Ground state of a quantum graph with two independent loops and four Dirichlet ends

The wires are AB, AC, AD, CE, CF, EG, EJ, GH, GI, HK, IJ, IK, JL, LM, MN, HO, KO, LO, MO of length 1. On each, the Hamiltonian is −d²/dx². At an end marked O, ψ = 0. At the vertices A to N, ψ is continuous and its outgoing slopes add up to zero. Bound the lowest level λ₁.

Bounds are rounded outwards (lower ones down, upper ones up), and the tabulated energies are rounded up. Gaps come from the printed bounds.

The total length is 19, and cutting AB, AC, AD, CE, CF or MN would isolate a part from O, so rearrangement onto an interval with one free end gives λ₁ ≥ π²/1444 ≥ 0.00683.

The torsion function w solves −w″ = 1. Its vertex values, named after the vertices, obey Σ(own − neighbour's)/ℓ = Σℓ/2, summed over a vertex's wires, of lengths ℓ:

6A − 2B − 2C − 2D = 3
−2A + 2B = 1
−2A + 6C − 2E − 2F = 3
−2A + 2D = 1
−2C + 6E − 2G − 2J = 3
−2C + 2F = 1
−2E + 6G − 2H − 2I = 3
−2G + 6H − 2K = 3
−2G + 6I − 2J − 2K = 3
−2E − 2I + 6J − 2L = 3
−2H − 2I + 6K = 3
−2J + 6L − 2M = 3
−2L + 6M − 2N = 3
−2M + 2N = 1

So (A, B, C, D, E, F, G, H, I, J, K, L, M, N) = (7564, 7770, 6534, 7770, 4680, 6740, 3483, 2008, 3143, 3405, 1923, 1774, 1299, 1505)/412.

wire | ℓ | w, with x from the first end | maximum | ∫w | ∫w²
AB | 1 | 1891/103 + x − x²/2 | 18.86 at B | 18.693 | 349.4
AC | 1 | 1891/103 − 2x − x²/2 | 18.36 at A | 17.193 | 296.1
AD | 1 | 1891/103 + x − x²/2 | 18.86 at D | 18.693 | 349.4
CE | 1 | 3267/206 − 4x − x²/2 | 15.86 at C | 13.693 | 189.2
CF | 1 | 3267/206 + x − x²/2 | 16.36 at F | 16.193 | 262.2
EG | 1 | 1170/103 − 991x/412 − x²/2 | 11.36 at E | 9.990 | 100.5
EJ | 1 | 1170/103 − 1069x/412 − x²/2 | 11.36 at E | 9.895 | 98.7
GH | 1 | 3483/412 − 1269x/412 − x²/2 | 8.454 at G | 6.747 | 46.6
GI | 1 | 3483/412 − 67x/206 − x²/2 | 8.454 at G | 8.125 | 66.1
HK | 1 | 502/103 + 121x/412 − x²/2 | 4.917 at x = 121/412 | 4.854 | 23.6
IJ | 1 | 3143/412 + 117x/103 − x²/2 | 8.265 at J | 8.030 | 64.5
IK | 1 | 3143/412 − 507x/206 − x²/2 | 7.629 at I | 6.231 | 39.6
JL | 1 | 3405/412 − 1425x/412 − x²/2 | 8.265 at J | 6.369 | 41.9
LM | 1 | 887/206 − 269x/412 − x²/2 | 4.306 at L | 3.813 | 14.6
MN | 1 | 1299/412 + x − x²/2 | 3.653 at N | 3.486 | 12.2
HO | 1 | 502/103 − 901x/206 − x²/2 | 4.874 at H | 2.520 | 8.3
KO | 1 | 1923/412 − 1717x/412 − x²/2 | 4.667 at K | 2.417 | 7.7
LO | 1 | 887/206 − 392x/103 − x²/2 | 4.306 at L | 2.236 | 6.5
MO | 1 | 1299/412 − 1093x/412 − x²/2 | 3.153 at M | 1.660 | 3.6

For a positive function, the least value of −w″/w is a lower bound (Barta), so λ₁ ≥ 1/max w ≥ 0.05302. As a trial state, w gives λ₁ ≤ ∫w/∫w² ≈ 160.84/1980.7, at most 0.08121.

A bound on λ₂ comes from the trace of the Green function. Between vertices it is the inverse R of the conductance matrix, and 412R has the lower triangle

A: 1304
B: 1304 1716
C: 892 892 892
D: 1304 1304 892 1716
E: 480 480 480 480 480
F: 892 892 892 892 480 1304
G: 278 278 278 278 278 278 361
H: 132 132 132 132 132 132 164 232
I: 222 222 222 222 222 222 229 128 337
J: 270 270 270 270 270 270 195 100 215 345
K: 118 118 118 118 118 118 131 120 155 105 229
L: 108 108 108 108 108 108 78 40 86 138 42 220
M: 54 54 54 54 54 54 39 20 43 69 21 110 261
N: 54 54 54 54 54 54 39 20 43 69 21 110 261 673

Setting ψ = 0 at all vertices lowers no level, and reduces Σ1/λₙ by T = Σℓ(Rᵤᵤ + Rᵤᵥ + Rᵥᵥ)/3 = (4324 + 3088 + 4324 + 1852 + 3088 + 1119 + 1095 + 757 + 927 + 581 + 897 + 721 + 703 + 591 + 1195 + 232 + 229 + 220 + 261)/1236 = 6551/309. It leaves the lowest levels π² and π². So 1/λ₁ ≤ T + 1/π², or λ₁ ≥ 0.04694, and 1/λ₂ ≤ T + 2/π² − 1/0.08121, or λ₂ ≥ 0.11.

The energy of w is 160.84/1980.7 ≈ 0.08120, and its variance is 19/1980.7 − 0.08120² ≈ 0.00300. Temple's bound is 0.08120 − 0.00300/(0.11 − 0.08120), which leaves nothing. Each further step solves −v″ = w and replaces w by v. The table gives its energy and variance, and Temple's bound both with λ₂ ≥ 0.11 and with λ₂ ≥ 0.347, which an exact count of levels proves.

step | upper | variance | lower, with 0.11 | with 0.347 | smaller gap/upper | time so far
1 | 0.081202 | 0.00300 | no bound | 0.06991 | 14% | <1 ms
2 | 0.07454 | 8.24×10⁻⁵ | 0.07221 | 0.07423 | 0.42% | 3 ms
3 | 0.074261 | 3.6×10⁻⁶ | 0.074160 | 0.074247 | 0.019% | 5 ms
4 | 0.07424779 | 1.616×10⁻⁷ | 0.07424326 | 0.07424719 | 0.00081% | 8 ms